12 repelling beads joined by 11 springs into a tree

Classical beads a to l move in three dimensions. Each of the springs ab, bc, bk, bl, cd, de, dj, ef, eg, eh, ei has the energy r²/2, and each of the 66 pairs of beads adds 1/r, r being their distance. Springs can cross. Enclose the lowest energy E₀.

Bounds are rounded outwards (lower ones down, upper ones up), the best c down, and energies in other dimensions up. Unless stated otherwise, gaps come from the printed bounds.

For any w > 0, 1/r ≥ m(w) − wr²/2 with m = (3/2)w^(1/3), and equality at w = 1/r³. Giving each pair a weight w leaves Σ m(w) plus a quadratic form in the positions, with the matrix Ω = L − L(w), where L is the springs' graph Laplacian and L(w) that of the weights. So Ω ⪰ 0 proves E₀ ≥ Σ m(w).

Equal weights. The degrees are 1, 4, 2, 3, 5, 1, 1, 1, 1, 1, 1, 1, and det(λ − L) = λ(λ − 1)⁵(λ⁶ − 17λ⁵ + 105λ⁴ − 285λ³ + 326λ² − 130λ + 12). Its lowest nonzero root, 0.1302, must cover the eigenvalue 12w of L(w), so w = 0.01085 and E₀ ≥ 21.91.

Paths. There are 11, 20, 13, 10, 12 pairs at graph distances D = 1, 2, 3, 4, 5. Try w = c/D³. By Cauchy–Schwarz a pair's r² is at most D times the sum of r² along a shortest path, so it loads each spring there by c/D², shared equally among such paths. The loads, divided by c, are
de: 1 + 6/4 + 9/9 + 7/16 + 12/25 = 4.4175
cd: 1 + 3/4 + 9/9 + 10/16 + 12/25 = 3.855
bc: 1 + 4/4 + 5/9 + 10/16 + 12/25 = 3.6606
ef eg eh ei: 1 + 4/4 + 2/9 + 1/16 + 3/25 = 2.4047
dj: 1 + 2/4 + 5/9 + 3/16 = 2.2431
ab bk bl: 1 + 3/4 + 1/9 + 2/16 + 4/25 = 2.1461
Loads up to 1 keep Ω ⪰ 0, so c ≈ 0.2264. The unrounded c gives m ≈ 0.9142, 0.4571, 0.3047, 0.2285, 0.1828 and E₀ ≥ 27.63. Testing Ω directly allows c = 0.3199, for 31.01.

Free weights. E is convex in the Gram matrix of the beads, so its minimum in 11 dimensions is easy to find, and its unrounded distances give the best w, here rounded down.
pairs | D | r | w | m | r in 3D
ab bk bl | 1 | 1.285 | 0.471 | 1.1671 | 1.28–1.29
bc | 1 | 1.693 | 0.205 | 0.8845 | 1.70
cd | 1 | 1.725 | 0.194 | 0.8683 | 1.73
de | 1 | 1.932 | 0.138 | 0.7751 | 1.94
dj | 1 | 1.213 | 0.56 | 1.2364 | 1.21
ef eg eh ei | 1 | 1.352 | 0.404 | 1.1089 | 1.34–1.38
ac ck cl | 2 | 2.598 | 0.057 | 0.5773 | 2.60
ak al kl | 2 | 1.912 | 0.143 | 0.7844 | 1.91
bd | 2 | 3.417 | 0.025 | 0.4386 | 3.42
ce | 2 | 3.564 | 0.022 | 0.4203 | 3.58
cj | 2 | 2.220 | 0.0914 | 0.6757 | 2.20
df dg dh di | 2 | 2.781 | 0.0464 | 0.5390 | 2.63–2.96
ej | 2 | 2.598 | 0.057 | 0.5773 | 2.61
fg fh fi gh gi hi | 2 | 2.007 | 0.123 | 0.7460 | 1.77–2.60
ad dk dl | 3 | 4.223 | 0.0132 | 0.3545 | 4.22–4.25
be | 3 | 5.235 | 0.00697 | 0.2865 | 5.26
bj | 3 | 3.734 | 0.0192 | 0.4017 | 3.71
cf cg ch ci | 3 | 4.297 | 0.0126 | 0.3490 | 4.14–4.69
fj gj hj ij | 3 | 3.345 | 0.0267 | 0.4483 | 3.14–3.85
ae ek el | 4 | 5.991 | 0.00465 | 0.2504 | 5.89–6.08
aj jk jl | 4 | 4.495 | 0.011 | 0.3336 | 4.32–4.78
bf bg bh bi | 4 | 5.909 | 0.00484 | 0.2537 | 5.74–6.38
af ag ah ai fk fl gk gl hk hl ik il | 5 | 6.640 | 0.00341 | 0.2258 | 6.20–7.14
Ω has the diagonal 0.144, 2.311, 1.266, 1.858, 3.146, 0.126, 0.126, 0.126, 0.126, 0.133, 0.144, 0.144, and exact elimination finds only the positive pivots 0.144, 0.361, 0.297, 0.230, 0.820, 0.002, 0.002, 0.002, 0.0006, 0.0003, 0.0003. So E₀ ≥ 34.94. Weights of 14 digits (0.03 s) give 34.96, and with the best of 150 descents in 3D,
34.96 ≤ E₀ ≤ 35.12.

Relative to the upper bound, the gap is 38% with equal weights, 21% with paths, 12% with the best c and 0.46% with free weights. The relaxed optimum spans 7 dimensions (numerically), with Σx² = 86.7, 3.24, 2.01, 2.01, 2.01, 1.83, 1.83 along its principal axes. The trial has Σx² = 87.8, 7.29, 5.20. Of the gap, from unrounded values, 0.1% is the quadratic form Ω, and the tangents lose 99.9%, led by the rows of fg (75.8%), fj (8.7%) and df (4.7%). The best energies found in 1D (41.64) and in 2D (35.70) obey the same bound.